Sums of squares for a spin-½ chain with XIX and ZZ terms

Each site n ∈ ℤ has a spin ½, with Pauli matrices Xₙ, Yₙ, Zₙ, and

H = Σₙ [−XₙXₙ₊₂ + 0.75 ZₙZₙ₊₁].

Bound the ground-state energy per site, e, by writing H as a constant plus squares.

Bounds are rounded outwards (lower ones down, upper ones up). Gaps come from the printed numbers, unless stated otherwise.

Term by term, e ≥ −1.75. Anticommuting terms do better: (−X₁X₃ + 0.75Z₁Z₂)² = 1.5625, so e ≥ −1.25.

A square A†A has a nonnegative mean, and a Pauli string's lies in [−1, 1]. Write ≃ for equality once summed over translates.
A = 12 + 5Z₂Z₃ + 4Z₃Z₄ + 4Y₁Y₃ + 2Z₁Z₃ − 10X₃X₅ has A†A = 305 + 20Z₁Z₂ + 120Z₂Z₃ + 96Z₃Z₄ − 16X₁X₃ + 96Y₁Y₃ + 48Z₁Z₃ + 40Z₂Z₄ − 240X₃X₅ + 16Z₁Z₄ ≃ 305 + 236Z₁Z₂ − 256X₁X₃ + 96Y₁Y₃ + 88Z₁Z₃ + 16Z₁Z₄.
B = 9 − Z₁Z₂ + 3Z₃Z₄ − 9X₁X₃ − 6Y₁Y₃ − 6Z₁Z₃ has B†B = 244 − 18Z₁Z₂ + 12Z₂Z₃ + 54Z₃Z₄ − 234X₁X₃ − 216Y₁Y₃ − 216Z₁Z₃ − 36Z₁Z₄ − 6Z₁Z₂Z₃Z₄ ≃ 244 + 48Z₁Z₂ − 234X₁X₃ − 216Y₁Y₃ − 216Z₁Z₃ − 36Z₁Z₄ − 6Z₁Z₂Z₃Z₄.
C = 4 + Z₁Z₂ + Z₂Z₃ + Z₃Z₄ − X₁X₃ − 2X₂X₄ has C†C = 24 + 8Z₁Z₂ + 8Z₂Z₃ + 8Z₃Z₄ − 8X₁X₃ + 2Z₁Z₃ − 16X₂X₄ + 2Z₂Z₄ + 4X₁X₂X₃X₄ + 2Z₁Z₂Z₃Z₄ ≃ 24 + 24Z₁Z₂ − 24X₁X₃ + 4Z₁Z₃ + 4X₁X₂X₃X₄ + 2Z₁Z₂Z₃Z₄.
The summand of H is then ≃ 0.00245 A†A + 0.00109 B†B + 0.0049 C†C − 1.13081 + 0.00188 Z₁Z₂ − 0.00014 X₁X₃ + 0.00024 Y₁Y₃ + 0.00024 Z₁Z₃ + 0.00004 Z₁Z₄ − 0.0196 X₁X₂X₃X₄ − 0.00326 Z₁Z₂Z₃Z₄, so e ≥ −1.15621, after subtracting the sizes of the leftover strings.

Matrix-product states of bond dimension χ give e ≤ −1.074 (χ = 2) and −1.076 (χ = 4 to 32). From its unrounded means, the best has ⟨A†A⟩ = 23, ⟨B†B⟩ = 11 and ⟨C†C⟩ = 1.2. With their weights these contribute 0.056 + 0.012 + 0.006 = 0.074 to its excess of about 0.080 over −1.15621, and the leftover strings the rest. The best product state found has −1.0000, which puts the correlation energy at about 0.0760. Gaps to −1.076 below are fractions of that.

A semidefinite program finds the best squares built from all strings, of limited length, in a window of sites, with leftover terms of H bounded by their size:

most factors | most sites spanned | window | strings | e ≥ | gap | time
1 | 1 | 4 | 13 | −1.75 | 887% | 0.02 s
1 | 1 | 12 | 37 | −1.75 | 887% | 0.02 s
2 | 2 | 4 | 40 | −1.25001 | 229% | 0.03 s
2 | 2 | 10 | 112 | −1.184 | 142% | 0.05 s
2 | 3 | 6 | 100 | −1.133 | 75% | 0.05 s
3 | 3 | 4 | 112 | −1.25001 | 229% | 0.04 s
3 | 3 | 6 | 208 | −1.103 | 36% | 0.1 s
2 | 3 | 10 | 184 | −1.109 | 43% | 0.1 s
3 | 3 | 8 | 304 | −1.096 | 26% | 0.3 s
3 | 3 | 12 | 496 | −1.090 | 18% | 1 s
3 | 4 | 6 | 397 | −1.098 | 29% | 0.4 s
4 | 4 | 6 | 640 | −1.098 | 29% | 1 s
4 | 4 | 8 | 1024 | −1.093 | 22% | 8 s

So −1.090 ≤ e ≤ −1.076. The lower bound comes from the row (3, 3, 12), by a separate certificate that is not printed. The row (3, 3, 8) falls from −1.096 to −1.097 when the squares may not use Xₙ anywhere, −1.097 without ZₙYₙ₊₁ and −1.097 without YₙZₙ₊₁. Dropping the identity, XₙXₙ₊₂, XₙXₙ₊₁, Yₙ or ZₙZₙ₊₁ alone widens its unrounded gap by under 3%. Other strings, which it uses no more than these, were not tested.

uncertified mean | best row's optimum | trial state
XₙXₙ₊₂ | 0.870 | 0.909
ZₙZₙ₊₁ | −0.293 | −0.223
YₙYₙ₊₂ | −0.141 | −0.061
ZₙZₙ₊₂ | 0.231 | 0.113
ZₙZₙ₊₃ | −0.136 | −0.047
XₙXₙ₊₁Xₙ₊₂Xₙ₊₃ | 0.903 | 0.941
ZₙZₙ₊₁Zₙ₊₂Zₙ₊₃ | 0.179 | 0.076